Slowest relaxation of a stirred mixture of 4 species

N particles react by
2A ⇌ 2C, k = 4 forward, 1 back
A + B ⇌ 2B, k = 1 forward, 1 back
A + D ⇌ 2B, k = 1 forward, 2 back
A + D ⇌ 2D, k = 2 forward, 1 back
B + C ⇌ B + D, k = 1 forward, 1 back
B + D ⇌ C + D, k = 2 forward, 1 back
at rates k·nn′/N, or k·n(n − 1)/N for like reactants. Bound the master equation's least nonzero decay rate Δ, over all compositions, as N → ∞.

All bounds are rounded outwards (lower ones down, upper ones up). The percentage width comes from the printed bounds.

Write dp/dt = −Hp/N. Detailed balance holds at A:B:C:D = 1:1:2:2, so H is similar to a sum of positive terms hᵢⱼ, one for each pair of particles. Two particles: H = [[8,−2], [−8,2]] on AA,CC; H = [[1,0,−2,0], [0,3,−4,−2], [−1,−1,6,0], [0,−2,0,2]] on AB,AD,BB,DD; H = [[1,−1,0], [−1,3,−1], [0,−2,1]] on BC,BD,CD; and H = 0 on any other pair. So a pair term has norm 10.

Upper bounds. The fractions obey a′ = −8a² − ab − 3ad + 3b² + 2c² + d², b′ = ab + 2ad − 5b² − 2bd + cd, c′ = 8a² − bc + 3bd − 2c² − cd, d′ = ad + 2b² + bc − bd − d². Near an equilibrium, linear observables are eigenfunctions up to an error of order 1/√N, so each nonzero eigenvalue x of the linearized dynamics is at least Δ. Among the species present, its matrix is minus the Jacobian. For absent species it is instead minus the rate matrix of one such particle in that background, which counts as lost when a reaction leaves two of them. For example, by composition A:B:C:D,
1:0:2:0 has [[16,0,−8,0], [0,3,0,0], [−16,0,8,0], [0,0,0,5]]/3, x(x − 1)(3x − 5)(x − 8) = 0, so Δ ≤ 1.
1:1:2:2 has [[23,−5,−8,−1], [−5,13,−2,−2], [−16,−4,11,−1], [−2,−4,−1,4]]/6, x(4x³ − 34x² + 79x − 47) = 0, so Δ ≤ 0.9194.

Lower bounds. H² sums products of pair terms that coincide (≥ 0), share one particle (T) or are disjoint (R ≥ 0). If T + tR ≥ κH for n particles and some fixed t, averaging over the n-subsets of N particles gives T + tR(n − 3)/(N − 3) ≥ κH(N − 2)/(n − 2). For large N the left side is at most H², so Δ ≥ κ/(n − 2). For n = 3, κ is the least generalized eigenvalue away from the zero mode. On the classes of connected states on which H acts:
AAA,ACC: H = [[24,−2], [−24,2]], T = [[384,−32], [−384,32]], κ = 16
the 16 states connected to AAB: κ = −3.397
AAC,CCC: H = [[8,−6], [−8,6]], T = [[32,−24], [−32,24]], κ = 4
That proves nothing.
For n = 4, t = 1, κ is the least generalized eigenvalue away from the zero mode. On the classes of connected states on which H acts:
AAAA,AACC,CCCC: H = [[48,−2,0], [−48,10,−12], [0,−8,12]], T + R = [[1920,−96,24], [−2304,192,−144], [384,−96,120]], κ² − 50κ + 384 = 0, κ = 25 − √241
the 30 states connected to AAAB: κ = −1.511
AAAC,ACCC: H = [[24,−6], [−24,6]], T + R = [[480,−120], [−480,120]], κ = 20
That proves nothing.

Lower bounds on Δ as n grows. Knabe's version uses only the n-particle gap ε and the pair term's norm, and the other columns are κ/(n − 2):
n | largest matrix | gap ε of H ≥ | Knabe (ε − 10)/(n − 2) | t = 0 | t = 1 | t = 100 | seconds
3 | 16 | 0.712 | none | fails (≈ −3.4) | fails (≈ −3.4) | fails (≈ −3.4) | 0.02
4 | 30 | 1.666 | none | fails (≈ −1.3) | fails (≈ −0.76) | 0.234 | 0.04
5 | 50 | 2.765 | none | fails (≈ −0.51) | fails (≈ −0.091) | 0.476 | 0.04
7 | 112 | 4.369 | none | fails (≈ −0.022) | 0.206 | 0.724 | 0.08
10 | 275 | 6.388 | none | 0.120 | 0.371 | 0.868 | 0.4

So 0.868 ≤ Δ ≤ 0.9194, a width of 5.6% of the upper bound. A worst state (uncertified) at n = 10, t = 100 has mean composition 20:13:40:27%, against 17:17:33:33% for the best equilibrium above.